Four spin-½ fermions in a tilted lattice of four wells, in one dimension

Four spin-½ fermions (ħ = m = 1) move in the continuum between hard walls at x = ±8, in the potential v(x) = 0.25 cos(πx/2) + 0.2x. They have the softened dipolar repulsion w(r) = 0.5/(r² + 0.5625)^(3/2). E is the lowest singlet, and E′ the lowest triplet.

Bounds, including those on one-particle levels and Onsager's cost, are rounded outwards (lower ones down, upper ones up). Gaps come from the printed numbers.

The lowest one-particle levels are:
orbital | free wavenumber | energy to first order in v | certified at least
1 | (1/16)π | 0.019 + 0 | −1.071
2 | (1/8)π | 0.077 + 0 | −0.459
3 | (3/16)π | 0.173 + 0 | −0.149
4 | (1/4)π | 0.308 − 0.125 | 0.286
5 | (5/16)π | 0.482 + 0 | 0.499
Dropping w gives E ≥ −2 × 1.071 − 2 × 0.459 = −3.060.

Onsager: w is positive definite, so the four particles with countercharges 0.7, 0.8, 0.6 and 0.6 at −6.75, −5.75, −3.5 and −1.75 have energy ≥ 0, self-terms included. In place of their repulsion, v gains 0.7w(|x + 6.75|) + 0.8w(|x + 5.75|) + 0.6w(|x + 3.5|) + 0.6w(|x + 1.75|), at a cost of ½(4 + 0.7² + 0.8² + 0.6² + 0.6²)w(0) + 0.56w(1) + 0.36w(1.75) + 0.48w(2.25) + 0.42w(3.25) + 0.48w(4) + 0.42w(5) ≤ 3.665. The new levels give E ≥ −2 × 0.225 + 2 × 0.125 − 3.665 = −3.865, worse than dropping w.

A preliminary trial state gives E ≤ −2. Bazley's inequality w ≥ P[P(w + c)⁻¹P]⁻¹P − c holds for any projection P and shift c > 0. If P keeps the orbital products with energy under the cutoff −2 + 6c, all others stay at or above −2, and a finite matrix gives the bound. Projected singly, the pairs in the orbitals (1,1,2,2), even or odd under exchange, would trade means for harmonic means:
pair | number | ⟨w⟩ | 1/⟨1/(w + 0.02)⟩ − 0.02
(1,1) even | 1 | 0.518 | 0.195
(1,2) odd | 3 | 0.129 − 0.072 ≈ 0.057 | 0.022
(1,2) even | 1 | 0.129 + 0.072 ≈ 0.201 | 0.030
(2,2) even | 1 | 0.318 | 0.057
First order is about −3.060 + 0.518 + 3 × 0.057 + 0.201 + 0.318 ≈ −1.852. The cutoff −1.88 keeps seven singlets and gives −2.518. The best trial state's main configurations in the first eight orbitals have these uncertified weights.
orbitals | energy | in that matrix's lowest state | in the best trial state
(1,1,2,2) | −2 × 1.071 − 2 × 0.459 = −3.060 | 0.9100 | 0.7975
(1,1,2,3) | −2 × 1.071 − 0.459 − 0.149 = −2.750 | 0.0874 | 0.1314
(1,1,2,4) | −2 × 1.071 − 0.459 + 0.286 = −2.315 | 0.0014 | 0.0268
(2,2,3,3) | −2 × 0.459 − 2 × 0.149 = −1.216 | left out | 0.0062
(1,1,3,3) | −2 × 1.071 − 2 × 0.149 = −2.440 | 0.0005 | 0.0053
(1,1,3,5) | −2 × 1.071 − 0.149 + 0.499 = −1.792 | left out | 0.0044
(1,1,4,4) | −2 × 1.071 + 2 × 0.286 = −1.570 | left out | 0.0033
all others | – | 0.0007 | 0.0251

Rayleigh–Ritz gives upper bounds, and gaps are relative to w's effect, 1.03.
c | cutoff | states | lower | upper | gap | time
0.02 | −1.88 | 7 | −2.52 | −1.94 | 56% | 30 ms
0.15 | −1.1 | 25 | −2.26 | −1.98 | 27% | 40 ms
0.3 | −0.2 | 65 | −2.16 | −2.00 | 16% | 50 ms
0.7 | 2.2 | 435 | −2.065 | −2.023 | 4.1% | 0.23 s
1 | 4 | 1087 | −2.047 | −2.027 | 1.9% | 1.1 s
So −2.047 ≤ E ≤ −2.027. The trial state has ⟨Σw⟩ ≈ 0.884 and largest natural occupations 1.975, 1.920, 0.073, 0.021.

The same method encloses the other states.
state | bound without w | main orbitals and weight | lower | upper | minus E
lowest triplet | −2.750 | (1,1,2,3), 79% | −1.845 | −1.824 | [0.182, 0.223]
lowest quintet | −1.393 | (1,2,3,4), 84% | −1.0974 | −1.0948 | [0.9296, 0.9522]
The ratio of the quintet's excitation energy to the triplet's lies in [4.1, 5.3].

Other repulsions give:
w | E | E′ − E
0.05/(r² + 0.5625)^(3/2) | [−2.93971, −2.93912] | [0.29472, 0.29651]
0.125/(r² + 0.5625)^(3/2) | [−2.7751, −2.7687] | [0.2710, 0.2834]
0.25/(r² + 0.5625)^(3/2) | [−2.521, −2.502] | [0.232, 0.270]
0.75/(r² + 0.5625)^(3/2) | [−1.669, −1.615] | [0.063, 0.206]